The one-dimensional exponential model of O⁵⁺

Three electrons on a continuous line repel by w(r) = exp(−r/2), in atomic units. A nucleus of charge 8 attracts each with v(x) = −8 exp(−|x|/2). E is the lowest doublet, and E′ the second doublet.

Bounds, including those on v, orbital energies and Onsager's cost, are rounded outwards (lower ones down, upper ones up). Gaps and the percentage recovered come from the printed numbers.

Cutting the line at ±7 with Neumann conditions can only lower E, and v ≥ −0.242 outside. With one, two or three electrons out there, their repulsion dropped and the rest bounded as below, the energy is at least −11.516 − 0.242 = −11.758, −6.146 − 2 × 0.242 = −6.630 or −3 × 0.242 = −0.726. So a lower bound for |x| < 7 holds on the whole line, up to −11.758.

At the nucleus, v(0) = −8. Inside the cuts, orbitals 1 to 6 have energies of at least −6.146, −4.040, −2.889, −1.985, −1.353, −0.857. Dropping w gives E ≥ −2 × 6.146 − 4.040 = −16.332.

Onsager: w is positive definite, so the three electrons with countercharge 2.2 at 0 have energy ≥ 0, self-terms included. In place of their repulsion, v becomes −5.8 exp(−|x|/2), at a cost of ½(3 + 2.2²)w(0) ≤ 3.920. The new levels inside the cuts give E ≥ −2 × 4.320 − 2.668 − 3.920 = −15.228, recovering 56% of w's effect (about 1.96).

A preliminary trial state gives E ≤ −14.37. Bazley's inequality w ≥ P[P(w + c)⁻¹P]⁻¹P − c holds for any projection P and shift c > 0. If P keeps the orbital products with energy under the cutoff −14.37 + 3c, all others stay at or above −14.37, and a finite matrix gives the bound. Projected singly, the pairs in the orbitals (1,1,2), even or odd under exchange, would trade means for harmonic means:
pair | number | ⟨w⟩ | 1/⟨1/(w + 0.02)⟩ − 0.02
(1,1) even | 1 | 0.780 | 0.748
(1,2) odd | 1.5 | 0.641 − 0.075 ≈ 0.566 | 0.528
(1,2) even | 0.5 | 0.641 + 0.075 ≈ 0.716 | 0.666
First order is about −16.332 + 0.780 + 1.5 × 0.566 + 0.5 × 0.716 ≈ −14.345. The cutoff −14.31 keeps two doublets and gives −14.459. The best trial state's main configurations in the first eight orbitals have these uncertified weights.
orbitals | energy | in that matrix's lowest state | in the best trial state
(1,1,2) | −2 × 6.146 − 4.040 = −16.332 | 1.0000 | 0.9857
(1,1,4) | −2 × 6.146 − 1.985 = −14.277 | left out | 0.0093
(1,2,3) | −6.146 − 4.040 − 2.889 = −13.075 | left out | 0.0042
(1,1,6) | −2 × 6.146 − 0.857 = −13.149 | left out | 0.0003
all others | – | under 0.0005 | 0.0005

Rayleigh–Ritz with walls at ±7 gives upper bounds, and gaps are relative to w's effect, 1.96.
c | cutoff | Neumann states | lower | upper | gap | time
0.02 | −14.31 | 2 | −14.46 | −14.34 | 6.1% | 30 ms
0.3 | −13.47 | 5 | −14.416 | −14.360 | 2.9% | 30 ms
1 | −11.37 | 18 | −14.3828 | −14.3750 | 0.40% | 40 ms
2 | −8.37 | 74 | −14.3781 | −14.3759 | 0.11% | 40 ms
3 | −5.37 | 224 | −14.37703 | −14.37617 | 0.044% | 70 ms
5 | 0.63 | 1019 | −14.37656 | −14.37629 | 0.014% | 0.52 s
So −14.37656 ≤ E ≤ −14.37629. The trial state has ⟨Σw⟩ ≈ 1.92 and largest natural occupations 1.999, 1.000, 0.001, under 0.001.

The same method encloses the other state.
state | bound without w (inside the cuts) | main orbitals and weight | lower | upper | minus E
second doublet | −15.181 | (1,1,3), 97% | −13.43364 | −13.43341 | [0.94265, 0.94315]

Heavier nuclei give:
nuclear charge | E | E′ − E
9 | [−16.66819, −16.66724] | [1.07145, 1.07320]
10 | [−18.98703, −18.98672] | [1.19624, 1.19743]
12 | [−23.69499, −23.69463] | [1.43464, 1.43531]